Closed-form bounds for a C₂₁H₁₅ radical with four hexagons in the Hubbard model

The molecule is C₂₁H₁₅, with the SMILES [CH2]C=C1C=CC2=CC3=CC=CC=C3C3=CC(C=C)=CC1=C23. Its 21 carbons, numbered in that order, have one π orbital each, and the 24 bonds are 1–2–…–18, 19–20–21, 3–20, 6–21, 8–13, 14–21 and 16–19. The Hamiltonian is H = −t Σ hᵢⱼ + U Σ nᵢ↑nᵢ↓, where hᵢⱼ = Σσ (c†ᵢσ cⱼσ + h.c.) hops along a bond. Here t = 1 and U = 3, so energies are in units of t.

We bracket E₀, the lowest energy of this finite lattice model with 21 π electrons, from the bond graph and its spectrum. Working figures are rounded, while bounds come from interval arithmetic.

Bounds are rounded outwards (lower ones down, upper ones up), and working figures to the nearest. Gaps and percentages come from the printed bounds.

The graph is bipartite, with the 11 atoms 1, 3, 5, 7, 9, 11, 13, 15, 17, 19 and 21 on one sublattice and 10 on the other, so by Lieb's theorem the ground state has spin 1/2. Its adjacency matrix A has one zero eigenvalue, and the others are ±x, where y = x² solves y¹⁰ − 24y⁹ + 241y⁸ − … + 171 = 0. So x = 2.55528, 2.14458, 1.92840, 1.65639, 1.43301, 1.19184, 1.13654, 0.81174, 0.79004 and 0.60013. Dropping the repulsion gives E₀ ≥ −2Σx ≥ −28.496.

At half filling the repulsion equals 1.5Σ(nᵢ − 1)². Give each atom all of its repulsion and half of each hop. Its d neighbours act as one orbital with hopping √d/2, so that star's lowest energy is 0.75 − √(0.5625 + d). With two of degree 1, 11 of degree 2 and eight of degree 3, E₀ ≥ −2×0.5000 − 11×0.8508 − 8×1.1375 = −19.4588.

Langer and Mattis's bound splits H − 15.75 by spin, into two copies of Tσ + 0.75Σsᵢ(nᵢσ − ½), where Tσ is one spin's hopping and sᵢ = 2nᵢ,−σ − 1 = ±1 is conserved. With s the diagonal matrix of those signs, each is at least −½tr√(A² + 0.5625 − 0.75(As + sA)). Changing sign on one sublattice reverses only the last term, so by concavity it can be dropped:
E₀ ≥ 15.75 − tr√(A² + 0.5625) ≈ 15.75 − 2(2.6631 + 2.2719 + 2.0691 + 1.8183 + 1.6174 + 1.4082 + 1.3617 + 1.1052 + 1.0893 + 0.9605) − 0.75 = −17.7294, and the certified bound is E₀ ≥ −17.730.

Counting closed walks avoids the eigenvalues. From tr A² = 48, Jensen's inequality gives E₀ ≥ 15.75 − 21√(16/7 + 0.5625) ≥ −19.691. The graph has 24 bonds, 35 two-bond paths, 52 three-bond paths, eight three-armed stars and four 6-cycles, so tr A⁴ = 2×24 + 4×35 = 188 and tr A⁶ = 2×24 + 12×35 + 6×52 + 12×8 + 12×4 = 924. The Gauss rule with these moments of y = x² has nodes at the roots of 411y² − 2595y + 2252, 1.0387 and 5.2752, with weights 14.8186 and 6.1814. It can only overestimate √(y + 0.5625), whose fourth derivative is negative, so E₀ ≥ −17.937, which recovers 89% of the 1.961 that Jensen lost.

For upper bounds, let the two spins fill the negative levels of −A with opposite staggered potentials ±Δ. At Δ = 0.9, with ω = √(x² + Δ²), each eigenvalue ±x contributes −x²/ω to the hopping energy and Δ/ω to the total staggered moment.

x | eigenvalues | ω | x²/ω | Δ/ω
2.55528 | 2 | 2.7091 | 2.4102 | 0.3322
2.14458 | 2 | 2.3258 | 1.9775 | 0.3870
1.92840 | 2 | 2.1281 | 1.7474 | 0.4229
1.65639 | 2 | 1.8851 | 1.4554 | 0.4774
1.43301 | 2 | 1.6922 | 1.2135 | 0.5319
1.19184 | 2 | 1.4935 | 0.9511 | 0.6026
1.13654 | 2 | 1.4497 | 0.8910 | 0.6208
0.81174 | 2 | 1.2120 | 0.5437 | 0.7426
0.79004 | 2 | 1.1976 | 0.5212 | 0.7515
0.60013 | 2 | 1.0817 | 0.3330 | 0.8320
0.00000 | 1 | 0.9000 | 0.0000 | 1.0000

The hopping energy is −24.0880, and the moment per atom is m = 0.59056. Each atom's double occupancy is (1 − mᵢ²)/4, and uneven moments only lower the total, so this spin-density wave's repulsion is at most 15.75(1 − m²) ≈ 10.2570, and E₀ ≤ −13.831. A self-consistent unrestricted determinant reaches −13.916, with |n↑ − n↓| = 0.77 (1, 18), 0.63 (7), 0.62 (2, 15, 17, 19), 0.60 (5), 0.59 (4, 9), 0.58 (12), 0.57 (10, 11), 0.51 (3), 0.48 (13, 14, 16), 0.47 (6, 20, 21) and 0.46 (8) on the atoms in brackets.

A product of singlets puts the six-electron ground state on the hexagons {3, 4, 5, 6, 20, 21} and {8, 9, 10, 11, 12, 13} (at most −4.4333 each) and the two-electron one on 1–2, 14–15, 16–19 and 17–18 (1.5 − √6.25 = −1.0000 each), and leaves one electron on atom 7. The other eight bonds average to zero, so E₀ ≤ −12.866.

With the unrestricted determinant, −17.730 ≤ E₀ ≤ −13.916, a gap of 27% of that state's binding energy from separate atoms. The ground state is also a trial state at any other U′, with energy E₀ + (U′ − 3)D, where D = Σ⟨nᵢ↑nᵢ↓⟩. Langer and Mattis's bound is −28.496 at U′ = 0 and −9.221 at U′ = 9, so (−9.221 + 13.916)/6 ≤ D ≤ (−13.916 + 28.496)/3. The mean double occupancy D/21 therefore lies between 0.037 and 0.232.